Building Bazley's bound for ¹A₁, ³B₂ and ³A₁ in He₃H⁵⁺ (triangle with a long tail, R = 1.25 bohr)

Two electrons move in the continuum around fixed nuclei: He(1), He(2) and H form an equilateral triangle of side R, and He(3) is a distance 2R beyond H, on the line from the triangle's centre, where R = 1.25. In atomic units Ĥ = h₁ + h₂ + 1/r₁₂, with h = −∇²/2 − 2/r_He(1) − 2/r_He(2) − 1/r_H − 2/r_He(3). Energies omit the nuclear repulsion, 2·2/1.25 + 4/1.25 + 2/2.5 + 2·4/3.637 ≈ 9.400. The point group is C2v, with He(1) at (0, 0.63, −1.18), He(2) at (0, −0.63, −1.18), H at (0, 0, −0.10) and He(3) at (0, 0, 2.40). In each of the sectors ¹A₁ (totally symmetric), ³B₂ (transforming like y) and ³A₁, the levels are E₀ ≤ E₁ ≤ …, with each multiplet counted once. Which configurations carry the lower bound on E₀?

Bounds are rounded outwards (lower ones down, upper ones up). Gaps and percentages come from the printed numbers.

The states of h below −1.48 are counted by the eigenvalues above 1 of its Birman–Schwinger kernel. Expanding that in 1540 Sturmians, with a bound on the rest, shows that eigenvalue number 18 is at most 0.976, so there are only 17: 8×a₁ + 4×b₂ + 4×b₁ + a₂. Gaussian orbitals |i⟩ approximate those, and 4×a₁ + a₂ + 2×b₂ + 2×b₁ more, marked °, allow for correlation. Bounds on their residuals prove h ≥ Σ eᵢ|i⟩⟨i| − 1.48(1 − P), where P projects on all 26. These are the main ones used below, with their radius about the centre of charge, their mean inverse distance from each kind of centre (which shows where they sit) and their e:

orbital | √⟨r²⟩ | ⟨1/r_He(1)⟩ | ⟨1/r_H⟩ | ⟨1/r_He(3)⟩ | e
1a₁ | 1.34 | 1.48 | 0.98 | 0.29 | −5.442
1b₂ | 1.54 | 1.50 | 0.77 | 0.28 | −4.067
2a₁ | 2.11 | 0.43 | 0.70 | 1.44 | −3.590
3a₁ | 1.80 | 0.67 | 1.09 | 0.93 | −3.351
1b₁ | 1.7 | 0.75 | 0.72 | 0.30 | −2.851
4a₁ | 2.3 | 0.62 | 0.59 | 0.36 | −2.395
2b₂ | 2.0 | 0.54 | 0.61 | 0.42 | −2.237
5a₁ | 2.2 | 0.65 | 0.60 | 0.34 | −2.081
6a₁ | 2.3 | 0.53 | 0.56 | 0.46 | −1.919
7a₁ | 2.8 | 0.46 | 0.56 | 0.37 | −1.814
3b₂ | 3.0 | 0.55 | 0.44 | 0.23 | −1.813
8a₁ | 3.6 | 0.29 | 0.36 | 0.54 | −1.587
9a₁° | 2.4 | 0.82 | 0.72 | 0.37 | −1.259
5b₂° | 2.1 | 1.15 | 0.73 | 0.31 | −1.005
12a₁° | 2.4 | 0.66 | 1.20 | 0.64 | −0.911
6b₂° | 2.5 | 0.97 | 0.68 | 0.26 | −0.760

Without repulsion a configuration has its bare energy, the sum of its e. A state with an electron outside P is only known to lie above −5.442 − 1.48 = −6.922, a ceiling on every bound from these orbitals. Bazley's projection restores part of the repulsion: by Cauchy–Schwarz, 1/r₁₂ is at least the operator that is (Q r₁₂ Q)⁻¹ on a set Q of configurations and 0 elsewhere, so that replacement lowers every level. A bound is set either by an eigenvalue of the matrix inside Q or by something left outside. Q starts from the lowest configuration. Each later step adds the lowest one outside if that holds the bound down, and otherwise the one that gains most at that step. The first few give a certificate: with their bare energies D on a diagonal and a rounded matrix M ≥ Q r₁₂ Q, completing squares in D + M⁻¹ − x leaves as many negative ones as there are eigenvalues below x. That is done with the exact M⁻¹ and shown rounded, without terms under 0.0005, and rounding M and x can leave it a little below the table's row for the same configurations. The conclusions use each table's last row, and not these short certificates.

¹A₁ has 12·13/2 (a₁⊗a₁) + 6·7/2 (b₂⊗b₂) + 6·7/2 (b₁⊗b₁) + 2·3/2 (a₂⊗a₂) = 123 configurations. From above, 256 correlated Gaussians give −9.7968, which leaves 1.0872 to recover from bare (1a₁)².

added to Q | its bare energy | bound set by | E₀ ≥ | recovered
(1a₁)² | −5.442 − 5.442 = −10.884 | Q's matrix | −9.980 | 83.1%
(1b₂)² | −4.067 − 4.067 = −8.134 | Q's matrix | −9.949 | 86.0%
1a₁ 4a₁ | −5.442 − 2.395 = −7.837 | Q's matrix | −9.929 | 87.8%
1a₁ 9a₁° | −5.442 − 1.259 = −6.701 | Q's matrix | −9.914 | 89.2%
1a₁ 7a₁ | −5.442 − 1.814 = −7.256 | Q's matrix | −9.911 | 89.5%
1a₁ 12a₁° | −5.442 − 0.911 = −6.353 | Q's matrix | −9.907 | 89.9%
(1b₁)² | −2.851 − 2.851 = −5.702 | Q's matrix | −9.904 | 90.1%
all 123 |  | Q's matrix | −9.852 | 94.9%

For the first three, with x = −9.93:

rows of M | rows of M⁻¹, to four decimals | diagonal of D + M⁻¹ − x
1.106  −0.265  −0.259 | 0.9721  0.1783  0.1079 | 0.0181
−0.265  1.367  0.129 | 0.1783  0.7684  −0.0250 | 2.5644
−0.259  0.129  2.120 | 0.1079  −0.0250  0.4864 | 2.5794

The quadratic form is about 2.579(v₃ + 0.042v₁ − 0.010v₂)² + 2.564(v₂ + 0.070v₁)² + 0.0011v₁². Outside Q nothing is below 1a₁ 2a₁ at −9.032, so E₀ ≥ −9.93, against the table's −9.929.

³B₂ has 12·6 (a₁⊗b₂) + 6·2 (b₁⊗a₂) = 84 configurations. From above, 256 correlated Gaussians give −8.7789, which leaves 0.7301 to recover from bare 1a₁ 1b₂.

added to Q | its bare energy | bound set by | E₀ ≥ | recovered
1a₁ 1b₂ | −5.442 − 4.067 = −9.509 | Q's matrix | −8.852 | 90.0%
1b₂ 4a₁ | −4.067 − 2.395 = −6.462 | Q's matrix | −8.842 | 91.4%
1b₂ 9a₁° | −4.067 − 1.259 = −5.326 | Q's matrix | −8.832 | 92.7%
1b₂ 5a₁ | −4.067 − 2.081 = −6.148 | Q's matrix | −8.826 | 93.5%
1a₁ 3b₂ | −5.442 − 1.813 = −7.255 | Q's matrix | −8.822 | 94.1%
1a₁ 6b₂° | −5.442 − 0.760 = −6.202 | Q's matrix | −8.818 | 94.6%
1a₁ 5b₂° | −5.442 − 1.005 = −6.447 | Q's matrix | −8.816 | 94.9%
all 84 |  | Q's matrix | −8.794 | 97.9%

For the first three, with x = −8.833:

rows of M | rows of M⁻¹, to four decimals | diagonal of D + M⁻¹ − x
1.522  −0.249  −0.188 | 0.6810  0.0897  0.0752 | 0.0050
−0.249  2.284  −0.470 | 0.0897  0.4692  0.1049 | 2.8402
−0.188  −0.470  2.263 | 0.0752  0.1049  0.4699 | 3.9769

The quadratic form is about 3.977(v₃ + 0.019v₁ + 0.026v₂)² + 2.837(v₂ + 0.031v₁)² + 0.0009v₁². Outside Q nothing is below 1a₁ 2b₂ at −7.679, so E₀ ≥ −8.833, against the table's −8.832.

³A₁ has 12·11/2 (a₁⊗a₁) + 6·5/2 (b₂⊗b₂) + 6·5/2 (b₁⊗b₁) + 2·1/2 (a₂⊗a₂) = 97 configurations. From above, 256 correlated Gaussians give −8.6865, which leaves 0.3455 to recover from bare 1a₁ 2a₁.

added to Q | its bare energy | bound set by | E₀ ≥ | recovered
1a₁ 2a₁ | −5.442 − 3.590 = −9.032 | 1a₁ 3a₁ | −8.793 | 69.2%
1a₁ 3a₁ | −5.442 − 3.351 = −8.793 | Q's matrix | −8.699 | 96.4%
2a₁ 3a₁ | −3.590 − 3.351 = −6.941 | Q's matrix | −8.695 | 97.5%
1a₁ 8a₁ | −5.442 − 1.587 = −7.029 | Q's matrix | −8.694 | 97.8%
2a₁ 4a₁ | −3.590 − 2.395 = −5.985 | Q's matrix | −8.694 | 97.8%
1a₁ 5a₁ | −5.442 − 2.081 = −7.523 | Q's matrix | −8.693 | 98.1%
1a₁ 6a₁ | −5.442 − 1.919 = −7.361 | Q's matrix | −8.693 | 98.1%
all 97 |  | Q's matrix | −8.691 | 98.7%

For the first three, with x = −8.696:

rows of M | rows of M⁻¹, to four decimals | diagonal of D + M⁻¹ − x
2.92  −0.84  −0.36 | 0.3882  0.1423  0.0389 | 0.0522
−0.84  2.24  0.19 | 0.1423  0.5011  −0.0152 | 0.4041
−0.36  0.19  2.90 | 0.0389  −0.0152  0.3506 | 2.1056

The quadratic form is about 2.106(v₃ + 0.018v₁ − 0.007v₂)² + 0.404(v₂ + 0.353v₁)² + 0.0012v₁². Outside Q nothing is below 1a₁ 4a₁ at −7.837, so E₀ ≥ −8.696, against the table's −8.695.

Taking out of the full Q every configuration with an orbital of one symmetry lowers the bounds by:

orbitals | ¹A₁ | ³B₂ | ³A₁
a₁ | 1.032 (to bare (1a₁)²) | 0.715 (to bare 1a₁ 1b₂) | 0.341 (to bare 1a₁ 2a₁)
b₂ | 0.044 | 0.715 (to bare 1a₁ 1b₂) | under 0.001
b₁ | 0.013 | 0.003 | under 0.001
a₂ | 0.001 | 0.003 | under 0.001

The full bounds took 21 s. In the vector that attains each (uncertified), the slack comes from the projected repulsion and from replacing h by e. Those two parts reach from the unrounded bound up to that vector's own true energy, and so need not add up to the gap to the Gaussians' upper bound. That gap is also given relative to the ionization energy (the ion's ground energy, from a separate trial function, less this level's upper bound: −5.441 + 9.796 = 4.355 for ¹A₁, −5.441 + 8.778 = 3.337 for ³B₂, −5.441 + 8.686 = 3.245 for ³A₁).

sector | leading weights | true − projected repulsion | ⟨h₁ + h₂⟩ − bare | gap
¹A₁ | (1a₁)² 0.982, (1b₂)² 0.0077, 1a₁ 4a₁ 0.0041 | 1.0398 − 0.9792 = 0.0606 | 0.0036 | 0.0552 (1.3%)
³B₂ | 1a₁ 1b₂ 0.994, 1b₂ 4a₁ 0.0011 | 0.7117 − 0.6994 = 0.0123 | 0.0040 | 0.0151 (0.45%)
³A₁ | 1a₁ 2a₁ 0.882, 1a₁ 3a₁ 0.116, 2a₁ 3a₁ 0.00042 | 0.3143 − 0.3122 = 0.0021 | 0.0018 | 0.0045 (0.14%)